Ground-state bootstrap of a double well coupled to two harmonic modes

On the whole of ℝ³, with ħ = 1, H = ½(p_x² + p_y² + p_z²) + V and
  V = (x² − 1)² − 0.1x + 2(y − x²)² + 0.5(z − x²/4)².
Bound the ground energy E₀ on both sides.

Bounds, including derived ones, are rounded outwards (lower ones down, upper ones up). Widths, growth factors and percentages come from the printed numbers, and keep two significant digits.

Expanded, V = 3.03125x⁴ − 4x²y − 0.25x²z − 2x² + 2y² + 0.5z² − 0.1x + 1. The partial derivatives of V are
  V_x = 12.125x³ − 8xy − 0.5xz − 4x − 0.1
  V_y = −4x² + 4y
  V_z = −0.25x² + z
Stationarity, ⟨[H, O]⟩ = 0, gives
  O = xp_x: ⟨p_x²⟩ = 12.125⟨x⁴⟩ − 8⟨x²y⟩ − 0.5⟨x²z⟩ − 4⟨x²⟩ − 0.1⟨x⟩
  O = yp_y: ⟨p_y²⟩ = −4⟨x²y⟩ + 4⟨y²⟩
  O = zp_z: ⟨p_z²⟩ = −0.25⟨x²z⟩ + ⟨z²⟩
  O = p_x: 12.125⟨x³⟩ − 8⟨xy⟩ − 0.5⟨xz⟩ − 4⟨x⟩ − 0.1 = 0
  O = p_y: −4⟨x²⟩ + 4⟨y⟩ = 0
So E₀ = ⟨ε⟩, with ε = 9.09375x⁴ − 10x²y − 0.625x²z − 4x² + 4y² + z² − 0.15x + 1.

Every state has ⟨O†O⟩ ≥ 0, and the ground state also has ⟨O†[H, O]⟩ ≥ 0, as O cannot lower its energy. For O = ∂_x + W, with a polynomial W, these are ⟨P⟩ ≥ 0 and ⟨N⟩ ≥ 0, where
  P = xV_x + W² − W_x, N = ½V_xx − 2WV_x + 0.5|∇W|², and likewise in the other variables.

From below:
  O = ∂_x − 0.1 + 0.4x + 0.1x²: P₁ = 12.135x⁴ + 0.08x³ − 8x²y − 0.5x²z − 3.86x² − 0.38x − 0.39
  O = ∂_y + 1.9y − 1.9x²: P₂ = 3.61x⁴ − 11.22x²y + 7.61y² − 1.9
  O = ∂_z + 0.9z − 0.2x²: P₃ = 0.04x⁴ − 0.61x²z + 1.81z² − 0.9
  ε − 0.5P₁ − 0.5P₂ − 0.5P₃ = 1.20125x⁴ − 0.04x³ − 0.39x²y − 0.07x²z − 2.07x² + 0.195y² + 0.095z² + 0.04x + 2.595
This equals 1.47 + vᵀGv, where the positive pivots of G's Gaussian elimination show that it is a sum of squares:
  v = (z, y, x², x, 1), G = [0.095, 0, −0.035, 0, 0; 0, 0.195, −0.195, 0, 0; −0.035, −0.195, 1.20125, −0.02, −1.04; 0, 0, −0.02, 0.01, 0.02; 0, 0, −1.04, 0.02, 1.125], pivots ≈ 0.095, 0.20, 0.99, 0.0096, 0.036
Hence E₀ ≥ 1.47.

From above:
  O = ∂_x + 5.3x: N₄ = −128.525x⁴ + 84.8x²y + 5.3x²z + 60.5875x² + 1.06x − 4y − 0.25z + 12.045
  O = ∂_y + 2y: N₅ = 16x²y − 16y² + 4
  O = ∂_z + z: N₆ = 0.5x²z − 2z² + 1
  −ε − 0.0711N₄ − 0.251N₅ − 0.504N₆ − 0.004V_x − 0.061V_y − 0.016V_z = 0.0443775x⁴ − 0.0485x³ − 0.04528x²y − 0.00383x²z − 0.05977125x² + 0.032xy + 0.002xz + 0.016y² + 0.008z² + 0.090634x + 0.0404y + 0.001775z − 3.3639995
This equals −3.47 + vᵀGv:
  v = (z, y, x², x, 1), G = [0.008, 0, −0.001915, 0.001, 0.0008875; 0, 0.016, −0.02264, 0.016, 0.0202; −0.001915, −0.02264, 0.0443775, −0.02425, −0.05; 0.001, 0.016, −0.02425, 0.04022875, 0.045317; 0.0008875, 0.0202, −0.05, 0.045317, 0.1060005], pivots ≈ 0.0080, 0.016, 0.012, 0.024, 0.021
Hence E₀ ≤ 3.47.

Give weight 1 to x and weight 2 to y, z and each momentum. Both conditions, for all O up to a total weight, and stationarity, for products of two such O, form a semidefinite program in the moments. Its least and greatest ⟨H⟩ bound E₀, and its duals are checked exactly. The width between the bounds is relative to the zero-point energy, E₀ − min V ≈ 2.82.

constraints | free moments | lower | upper | width | seconds
⟨V⟩ with position moments only | 13 | −0.1007 | none | — | 0.01
weight 2, without ⟨O†[H, O]⟩ ≥ 0 | 9 | 1.62 | none | — | 0.02
weight 2 (8 operators) | 10 | 1.62 | 3.36 | 0.62 | 0.04
weight 3 (14 operators) | 28 | 2.692 | 3.00 | 0.11 | 0.09
weight 4 (35 operators) | 60 | 2.71554 | 2.7180 | 8.7×10⁻⁴ | 1
weight 5 (56 operators) | 136 | 2.7159927 | 2.7160088 | 5.7×10⁻⁶ | 7
weight 6 (112 operators) | 221 | 2.71600265 | 2.71600267 | 7.1×10⁻⁹ | 77

Trial states give E₀ ≤ 2.84 (Hartree product) and E₀ ≤ 2.716014 (24 oscillator states a variable). The bootstrap's upper bound passes the first at weight 4.

With constraints left out at weight 4, each bound's distance from the opposite end of the best interval, [2.71600265, 2.71600267], grows by the factor in brackets:

restriction | lower | upper
momenta appear in no product | 2.657 (×130) | 3.33 (×310)
no O above weight 2 mixes variables | 2.653 (×140) | 3.00 (×140)
⟨O†[H, O]⟩ ≥ 0 only to weight 3, stationarity kept | 2.7068 (×20) | 2.99 (×140)
⟨O†O⟩ only to weight 3 | 2.7100 (×13) | 2.743 (×14)
no O of weight 4 acts on z | 2.71540 (×1.3) | 2.7233 (×3.7)

The same constraints bound other means. The further columns are uncertified.

mean of | certified at weight 4 | a loose optimum at weight 2, without ⟨O†[H, O]⟩ ≥ 0 | Hartree product state
x | [0.0722, 0.0764] | 0.0083 | 0.046
y | [0.4056, 0.4071] | 1.06 | 0.33
z | [0.10142, 0.10178] | 0.26 | 0.084
x² | [0.4056, 0.4071] | 1.06 | 0.33
y² | [0.4752, 0.4765] | 1.37 | 0.36
z² | [0.51249, 0.51258] | 0.57 | 0.51
xy | [0.0512, 0.0531] | 0.023 | 0.015
yz | [0.05224, 0.05256] | 0.28 | 0.028
xz | [0.01138, 0.01181] | 0.0052 | 0.0039

The covariance of x and y is in [0.0200, 0.0239], so they are correlated. The variance of y is at least 0.309, so the dipole sum rule makes its polarizability at least 4 × 0.309² ≥ 0.381. A Gaussian with variances 0.27, 0.25 and 0.5, centred at (0.03, 0.27, 0.07), gives E₀ ≤ 2.937, above the best upper bound by 7.8% of the zero-point energy.